Bounds from closed walks for the Hubbard model of polyphenanthrene

An infinite chain of C4H2 units is modelled by one π orbital on each of the sites A, B, C, D (carbon). Each cell's bonds, with the far end's cell offset in brackets, are of four types:
  α: C–D, with t = 2.6
  β: A–B, with t = 2.4
  γ: A–C, D–B(1), with t = 2.2
  δ: B–A(1), with t = 2.2
Coordination numbers are 3 for A and B, and 2 for C and D.

  H = −Σ_bonds t T_ij + Σ_sites U d_i,

with T_ij = Σ_σ (c†_iσ c_jσ + h.c.), n_i = n_i↑ + n_i↓ and d_i = n_i↑ n_i↓. Here U = 6. Energies are in eV. There is n = 1 electron per site, and e is the ground-state energy per site. What do closed walks prove about e and ⟨d⟩?

Bounds are rounded outwards (lower ones down, upper ones up). Gaps come from the printed bounds, as does the percentage after “at least”, which is rounded down.

The Langer–Mattis bound. The lattice is bipartite, with A and D on one side and B and C on the other, so averaging over particle–hole conjugation makes every ⟨n_iσ⟩ = ½. Then b_iσ = (2n_i,−σ − 1)c_iσ has {b, b†} = 1 and ⟨{c, b†}⟩ = 0, so c and b obey Pauli's principle as two orbitals would. Since d = (c†b + b†c)/4 + n_σ/2, H is quadratic in them apart from U/4 per site, and a level ε of the hopping matrix gives the block [[ε, 0.75], [0.75, 0]] for each spin. Filling the negative levels gives
  e ≥ 1.5 − avg √(ε² + 2.25),
where avg is the mean over that matrix's spectrum. The Fermi sea in a staggered magnetic field ±Δ has ⟨d_i⟩ = ¼ − m_i², m_i being its staggered shift of ⟨n_i↑⟩. With |U|m² ≥ 2Δm − Δ²/|U|,
  e ≤ 1.5 + Δ²/6 − avg √(ε² + Δ²).

At wave number k the levels solve ε⁴ − (27.04 + 10.56 cos k)ε² + 95.0816 + 10.9824 cos k − 55.3696 cos 2k = 0. Let w count the walks of j steps to each site, weighted by the product of their t. Then Σw², averaged over the start, is M_2j = avg ε^2j.
  From A (and likewise B), by j:
    1: 2.4 on B; 2.2 on B(−1), C. Σw² = 15.44.
    2: 15.44 on A; 5.72 on D; 5.28 on A(−1), D(−1), A(1); 4.84 on D(−2). Σw² = 378.1728.
    3: 60.288 on B; 57.288 on B(−1); 48.84 on C; 25.344 on C(−1); 25.256 on B(1); 12.584 on C(−2); 11.616 on B(−2), C(1). Σw² ≈ 11010.
  From C (and likewise D), by j:
    1: 2.6 on D; 2.2 on A. Σw² = 11.6.
    2: 11.6 on C; 5.72 on B(1); 5.28 on B; 4.84 on B(−1). Σw² = 218.5824.
    3: 48.84 on A; 42.744 on D; 25.344 on A(1); 12.584 on A(2); 11.616 on A(−1), D(−1); 10.648 on D(−2). Σw² ≈ 5396.3.
Carried on to j = 6, this gives M_2 = (2 × 15.44 + 2 × 11.6)/4 = 13.52, M_4 = (2 × 378.1728 + 2 × 218.5824)/4 = 298.3776, M_6 ≈ 8203.3, M_8 ≈ 249740, M_10 ≈ 8001300 and M_12 ≈ 263630000. Numbers marked ≈ are rounded from exact fractions, which the later steps use.

In x = ε², the square root has negative even derivatives and positive odd ones. So Gauss's quadrature overestimates its mean, and Radau's, with an extra node at x = 0, underestimates it.
  One Gauss node, at M_2: e ≥ 1.5 − √(13.52 + 2.25) ≥ −2.4712.
  One Radau node, at M_4/M_2 ≈ 22.069 with weight M_2²/M_4 ≈ 0.61261, and Δ = 1.8: 1.5 + 0.54 − (0.38739) × 1.8 − (0.61261)√(22.069 + 3.24) gives e ≤ −1.7392.
More nodes are zeros of the orthogonal polynomials P_(j+1) = εP_j − a_j P_(j−1), with a_j = 13.52, 36121/4225, ≈14.001, ≈6.3793, ≈10.446, ≈6.5076. An equation with ≈ has rounded coefficients, and the nodes solve the exact one. Each sum is of weight × square root, and its bound is certified from unrounded values.
  Gauss, to M_6: x² − 36.07x + 189.29 ≈ 0 at 6.37432 and 29.69581; 0.69360 × 2.93672 + 0.30640 × 5.65206 ≈ 3.76870, so e ≥ −2.2687.
  Radau, to M_8, Δ = 1.38: x² − 42.449x + 330.08 ≈ 0 at 10.25152 and 32.19791; 0.16523 × 1.38000 + 0.60866 × 3.48653 + 0.22611 × 5.83972 ≈ 3.67055, so e ≤ −1.8531.
  Gauss, to M_10: x³ − 52.895x² + 706.86x − 1977.3 ≈ 0 at 3.80045, 15.47551 and 33.61919; 0.44492 × 2.45977 + 0.37657 × 4.21017 + 0.17851 × 5.98909 ≈ 3.74894, so e ≥ −2.2490.
  Radau, to M_12, Δ = 1.19: x³ − 59.403x² + 983.1x − 4125.3 ≈ 0 at 6.41288, 18.83342 and 34.15648; 0.08603 × 1.19000 + 0.49303 × 2.79803 + 0.26232 × 4.49995 + 0.15862 × 5.96428 ≈ 3.60837, so e ≤ −1.8723.
Walks of 16 steps give −2.2464 ≤ e ≤ −1.8787, and of 24 steps give −2.2458 ≤ e ≤ −1.8809, and of 32 steps give −2.2458 ≤ e ≤ −1.8811, in <0.1 s. By Radau's rule the lower formula is at most −2.2457.

Anderson's bound instead spreads one cell of H − μN over equivalent terms of an operator h on the sites A0 C0 D0 A1 B1 A2, numbered from 1, and takes its lowest level over all particle numbers. Sites are named by position, so B1 is site B of cell 1. The best weights, at μ = 3, round to
  h = −2.6 T_23 − 2.4 T_45 − 1.09 T_12 − 3.31 T_35 − 2.2 T_56 − 0.16 d_1 + 12.16 d_5 + 5.05 d_2 + 6.95 d_3 + 0.08 n_1 − 6.08 n_5 − 2.52 n_2 − 3.48 n_3.
With 0, 1, 2, … electrons the lowest levels are about 0.00, −9.42, −16.11, −19.13, −21.091, −21.091, −21.091, −21.091, −21.091, −19.13, −16.10, −9.42, 0.00. The proved minimum gives e ≥ [−21.0910 + 3 × 4]/4 ≥ −2.2728. A separate certificate, not shown, has less rounded coefficients, and its own minimum over all particle numbers gives −2.2724.
Below, U varies, and the best bounds' gap is relative to |upper bound|.
U | Langer–Mattis | cluster | upper bound | gap
1.5 | −3.0239 | −3.1493 | −2.9973 | 0.89%
3 | −2.7236 | −2.8247 | −2.6223 | 3.9%
6 | −2.2458 | −2.2724 | −1.8811 | 19%
12 | −1.6199 | −1.5028 | −1.0668 | 41%
24 | −0.9982 | −0.8054 | −0.5551 | 45%
The cluster is better at U = 12 and 24. At large U the two formulas tend to −27.04/|U| and −13.52/|U|.

At U = 6, a matrix-product state of bond dimension 100 improves the upper bound to −2.1103, so at least 62% of the gap between the two 32-step bounds lies on the upper side. Thus −2.2458 ≤ e ≤ −2.1103 eV. The lower bound comes from walks of 32 steps, by a separate certificate that is not shown. Since e is concave in U with slope ⟨d⟩, the chord to U = 12 gives ⟨d⟩ ≥ (−1.5028 + 2.1103)/6 ≥ 0.101, and that to U = 1.5 gives ⟨d⟩ ≤ (−2.1103 + 3.0239)/4.5 ≤ 0.204. Uncertified, the lower formula's slope is 0.136, and the best trial state has 0.170.